Two qubits with antisymmetric exchange, and one mode with transverse coupling

With Pauli matrices X, Y, Z and an untruncated oscillator a, in units of a's quantum,
H = −0.25(X₁Z₂ − Z₁X₂) + a†a + 0.8(X₁ + X₂)(a + a†).
Bound the ground energy E from below, by sums of squares and by constraints on the ground state's moments.

Bounds are rounded outwards (lower ones down, upper ones up). Gaps and percentages come from the printed numbers, unless stated otherwise.

H is real and commutes with Y₁Y₂(−1)^(a†a). A Ritz state with up to 20 quanta gives E ≤ −2.587727, which is S ≈ 2.09 below the uncoupled level at −0.500. Dropping the square A†A with A = 0.8(X₁ + X₂) + a leaves −1.28 − 1.28X₁X₂ − 0.25(X₁Z₂ − Z₁X₂), so E ≥ −2.6542, a gap of 0.032 S.

Any other squares A†A may be dropped too, if what remains acts on the qubits alone. Letting A combine a, a† and qubit operators of the same symmetry gives −2.6015, closing 79% of that gap. Further terms in A, the best pair first, with the runners-up in brackets:
X₁X₂a and X₁X₂a†: −2.5898, 97% closed (in their place, the pair with Y₁Y₂a would reach about −2.5963 and that with Z₁Z₂a −2.5964).

Allowing every A that is linear in the oscillator is the same as minimizing ⟨H⟩ over moments of degree 2 with all ⟨A†A⟩ ≥ 0, and gives −2.5896. An eigenstate also has ⟨[H, O]⟩ = 0, which that optimum violates. Of the most violated cases, these four gain most, with shares from unrounded bounds:
[H, Z₁a] = −0.8iY₁ − 0.8Z₁X₂ − Z₁a + 0.5iY₁Z₂a − 1.6i(Y₁a² + Y₁a†a) has the mean −0.11. Imposed alone, it closes 25% of what is left.
[H, Z₂a] = −0.8iY₂ − 0.8X₁Z₂ − Z₂a − 0.5iZ₁Y₂a − 1.6i(Y₂a² + Y₂a†a) has the mean 0.11. Imposed alone, it closes 25% of what is left.
[H, iX₁Y₂a] = −0.8iY₂ − 0.8X₁Z₂ − 0.5X₂a − iX₁Y₂a − 1.6(X₁Z₂a² + X₁Z₂a†a) has the mean −0.11. Imposed alone, it closes 5.5% of what is left.
[H, iY₁X₂a] = −0.8iY₁ − 0.8Z₁X₂ + 0.5X₁a − iY₁X₂a − 1.6(Z₁X₂a² + Z₁X₂a†a) has the mean 0.11. Imposed alone, it closes 5.5% of what is left.
A ground state has ⟨O†[H, O]⟩ ≥ 0 as well, since O cannot lower its energy. One case limits the fourth moment:
O = a²: ⟨1.6(X₁a†²a + X₂a†²a) + 2a†²a²⟩ ≤ 0.

In the table O runs over the products whose commutator fits the degree, and ⟨Oᵢ†[H, Oⱼ]⟩ is a positive matrix.
constraints | moments | lower bound | gap/S | time
degree 2: squares | 27 | −2.5896 | 9.0e-4 | 20 ms
and [H, O] | 27 | −2.58837 | 3.1e-4 | 20 ms
and O†[H, O] | 27 | −2.58805 | 1.5e-4 | 30 ms
degree 4: squares alone | 65 | −2.5896 | 9.0e-4 | 60 ms
and O†[H, O] for O = a² | 65 | −2.58870 | 4.7e-4 | 30 ms
and [H, O] | 65 | −2.58804 | 1.5e-4 | 40 ms
and O†[H, O] | 65 | −2.587751* | 1.1e-5 | 80 ms
*Proved, but the solver was too inaccurate to tell whether these constraints give more.
Squares of degree 4 alone gain nothing, as their quartic terms cannot cancel. The solver's residuals are bounded with the ground state's ‖aᵏψ‖ ≤ 1.6ᵏ, which follows from taking those powers for O. Maximizing ⟨H⟩ under the last row's constraints gives E ≤ −2.58698 with no trial state.

With ⟨H⟩ held below the Ritz bound, the sixth row encloses these moments of the equal mixture of ground states:
moment | first row's optimum (uncertified) | proved
⟨X₁Z₂⟩ | 0.118 | [0.110, 0.116]
⟨Z₁X₂⟩ | −0.118 | [−0.116, −0.110]
⟨X₁a⟩ | −1.578 | [−1.580, −1.574]
⟨X₂a⟩ | −1.578 | [−1.580, −1.574]
⟨a²⟩ | 2.525 | [2.519, 2.527]
⟨a†a⟩ | 2.519 | [2.50, 2.53]